Rydberg blockade on an 8-site fragment of the face-centred cubic lattice, at detuning Δ = 1

Among 8 atoms, the blockaded pairs are 1–3, 1–4, 2–3, 2–5, 2–6, 3–4, 3–5, 3–6, 5–6, 5–7, 5–8, 6–7, 6–8, 7–8. No such pair may be doubly excited. In units of half the Rabi frequency, H = −Σ σˣᵢ − Δk on the allowed configurations, where k counts excited atoms and Δ = 1. Bound the lowest energy E₀.

Bounds, including those on Hψ/ψ, ⟨k⟩ and the cliques' levels, are rounded outwards (lower ones down, upper ones up). Widths come from the printed bounds.

Keeping the blockade only inside the cliques {1,3,4}, {2}, {5,6,7,8} enlarges the space, which can only lower the energy. Each clique is then a superatom whose drive grows as √size, with lowest level −(1 + √(1 + 4×4))/2 > −2.562, −(1 + √(1 + 4×3))/2 > −2.303 and −(1 + √(1 + 4×1))/2 > −1.619, so E₀ ≥ −2.562 − 2.303 − 1.619 = −6.484.

Off-diagonal elements are ≤ 0, so E₀ ≥ min Hψ/ψ for any ψ > 0 (Barta). The N(k) configurations with k excitations leave at most F(k) atoms free to be excited. Take ψ = 0.83ᵏ. Then Hψ/ψ (last column) is lowest for an excited set that leaves the most free:
k | N | such a set | its free atoms | F | −k/0.83 − k − 0.83F ≥
0 | 1 | {} | {1…8} | 8 | −6.64
1 | 8 | {1} | {2,5,6,7,8} | 5 | −6.36
2 | 14 | {1,2} | {7,8} | 2 | −6.07
3 | 4 | {1,2,7} | {} | 0 | −6.62
So this ψ gives E₀ ≥ −6.64. From above, ψ = 0.85ᵏ weights the rows by N×0.7225ᵏ ≈ 1, 5.78, 7.31, 1.51. The unrounded weights give ⟨k⟩ ≥ 1.597, so E₀ ≤ −(1 + 2/0.85)⟨k⟩ ≤ −5.35.

Now let ψ be any function of k. Barta gives E₀ ≥ −6.3 if every ratio r(k) = ψ(k+1)/ψ(k) has F(k)r(k) ≤ 6.3 − k − k/r(k−1). Rounding each down:
  r(0) = 6.3/8 → 0.7875
  r(1) = (6.3 − 1 − 1/0.7875)/5 → 0.806
  r(2) = (6.3 − 2 − 2/0.806)/2 → 0.9093
and finally 6.3 − 3 − 3/0.9093 ≈ 0.00076 ≥ 0. This is a tridiagonal eigenproblem with squared off-diagonals (k+1)F(k) = 8, 10, 6. Rayleigh's upper bound replaces F(k) by its mean (k+1)N(k+1)/N(k), giving 8, 2²×14/8 ≈ 7.00, 3²×4/14 ≈ 2.57.

Or each excited atom brings its own factor:
atoms | neighbours | factor | true occupation ≈
1, 4 | 1: {3,4} | 0.94 | 0.32
2 | 2: {3,5,6} | 1.24 | 0.61
7, 8 | 7: {5,6,8} | 0.91 | 0.30
3 | 3: {1,2,4,5,6} | 0.35 | 0.02
5, 6 | 5: {2,3,6,7,8} | 0.34 | 0.02
Of the 27 configurations, none is worse than the first of these three:
  {1,5} excited, none free: −2 − 1/0.94 − 1/0.34 ≥ −6.006
  none excited, all free: −2×0.94 − 1.24 − 0.35 − 2×0.34 − 2×0.91 ≥ −5.970
  {1,2,7} excited, none free: −3 − 1/0.94 − 1/1.24 − 1/0.91 ≥ −5.970
So E₀ ≥ −6.006, against −6.64 with one factor.

Barta's and Rayleigh's bounds, each optimized separately, with parameters counted after symmetry and widths relative to the 2.74458 that driving provably gains below −3:
  ψ(k), from the two tridiagonal eigenvalues (3 parameters): [−6.2998, −5.4282], 32%
  a factor per excited atom (5 parameters): [−5.9719, −5.7379], 8.5%
  × a function of k (7 parameters): [−5.8550, −5.7416], 4.1%
  × a factor per free atom (9 parameters): [−5.7506, −5.7445], 0.22%
  × second-neighbour pair factors (11 parameters): [−5.74459, −5.74458], <0.001%
  eigenvector (all 27 configurations): [−5.74459, −5.74458]

Elsewhere ψ(k) gives [−1.73, −1.63] at Δ = −4, [−4.67, −4.03] at Δ = 0, [−8.38, −7.42] at Δ = 2 and [−60.30, −60.12] at Δ = 20. For large Δ the ends approach −3Δ − 6/Δ and −3Δ − 2.57/Δ.